Frustrating spins 1/2 on an 8-site fragment of the triangular lattice

All 8 sites have spin s = 1/2. H = Σ J Sᵢ·Sⱼ over 13 bonds:
J = 1 on 1–3, 1–4, 2–6, 3–6, 4–8, 5–8, 6–7, 7–8
J = x on 2–3, 3–4, 3–7, 4–5, 4–7
As x rises from 0, bound the first point x* at which the ground state's total spin changes.

Bounds are rounded outwards (lower ones down, upper ones up), and the intercepts and slopes of the states' lines are rounded up. Percentages come from the printed bounds.

Write H = A + xB. For x ≤ 0, Lieb–Mattis applies to the sublattices {1,6,8} and {2,3,4,5,7}, of spins 3×1/2 = 3/2 and 5×1/2 = 5/2, so S = 1. Let E be the lowest energy with S = 1, and F that of the other 4 sectors. Certified diagonalization (<0.1 s) gives, at x = 0:
S | multiplets | energy ≥ | slope ⟨B⟩ ≤
0 | 14 | −2.963 | 0.702
1 | 28 | −3.322 | 1.032
2 | 20 | −2.223 | 1.026
3 | 7 | −0.299 | 1.216
4 | 1 | 1.999 | 1.251

Split B into solvable pieces, with S(…) summing spins:
  0.5 S₃·S(2,4,7) ≥ −0.5×(1/2)×(3/2 + 1) = −0.625; likewise S₄·S(3,5,7)
  0.5 S₃·S(2,7) ≥ −0.5×(1/2)×(1 + 1) = −0.5; likewise S₄·S(5,7)
Pairs in several pieces get their full J: 2×0.5 = 1 on 2–3, 3–4, 3–7 (and pairs equivalent by symmetry). So B ≥ −2×0.625 − 2×0.5 = −2.25. By Weyl, F ≥ −2.963 − 2.25x while E's state at x = 0 gives E ≤ −3.321 + 1.032x, so x* ≥ 0.358/3.282 ≥ 0.109.

E and F are concave, so they lie above their chords and below their states' lines ⟨A⟩ + x⟨B⟩. The spin holds while one of E's lines is under F's chords, and has changed once one of F's lines is under E's chords. A coarse scan first finds the spin changed at x = 0.5, so start there.
x = 0.5: E ≥ −2.853 with line −3.253 + 0.804x, and F ≥ −3.082 (S = 0) with line −2.66 − 0.842x.
  −3.321 + 1.032x minus F's chord is −0.358 at 0 and 0.277 at 0.5, so x* ≥ 0.5×0.358/0.635 ≥ 0.281.
  −2.66 − 0.842x minus E's chord is 0.662 at 0 and −0.228 at 0.5, so x* ≤ 0.5×0.662/0.89 ≤ 0.372.
x = 0.3: E ≥ −3.027 with line −3.303 + 0.926x, and F ≥ −2.923 (S = 0) with line −2.697 − 0.751x.
  [0, 0.3] is safe: at worst, at 0.3, −3.025 < −2.923.
  −3.303 + 0.926x minus F's chord is −0.1022 at 0.3 and 0.242 at 0.5, so x* ≥ 0.3 + 0.2×0.1022/0.3442 ≥ 0.3593.
  −2.697 − 0.751x minus E's chord is 0.1047 at 0.3 and −0.2195 at 0.5, so x* ≤ 0.3 + 0.2×0.1047/0.3242 ≤ 0.3646.
x = 0.367: E ≥ −2.9654 with line −3.292 + 0.8903x, and F ≥ −2.9742 (S = 0) with line −2.6878 − 0.7801x.
  −3.292 + 0.8903x minus F's chord is −0.10191 at 0.3 and 0.0089401 at 0.367, so x* ≥ 0.3 + 0.067×0.10191/0.1108501 ≥ 0.3615.
  −2.6878 − 0.7801x minus E's chord is 0.10517 at 0.3 and −0.0086967 at 0.367, so x* ≤ 0.3 + 0.067×0.10517/0.1138667 ≤ 0.3619.

So 0.3615 ≤ x* ≤ 0.3619. The width is 0.11% of the lower end, and Weyl's bound reached 30% of that end. To first order in x, S = 0 would cross at (−2.963 + 3.322)/(1.032 − 0.702) ≈ 1.09. Classical spins start to cant near 0.333. Further diagonalization finds a ground state with S = 0 at x = 0.363, 0.5, 1, 1.5, 2, 3, 5 and 10.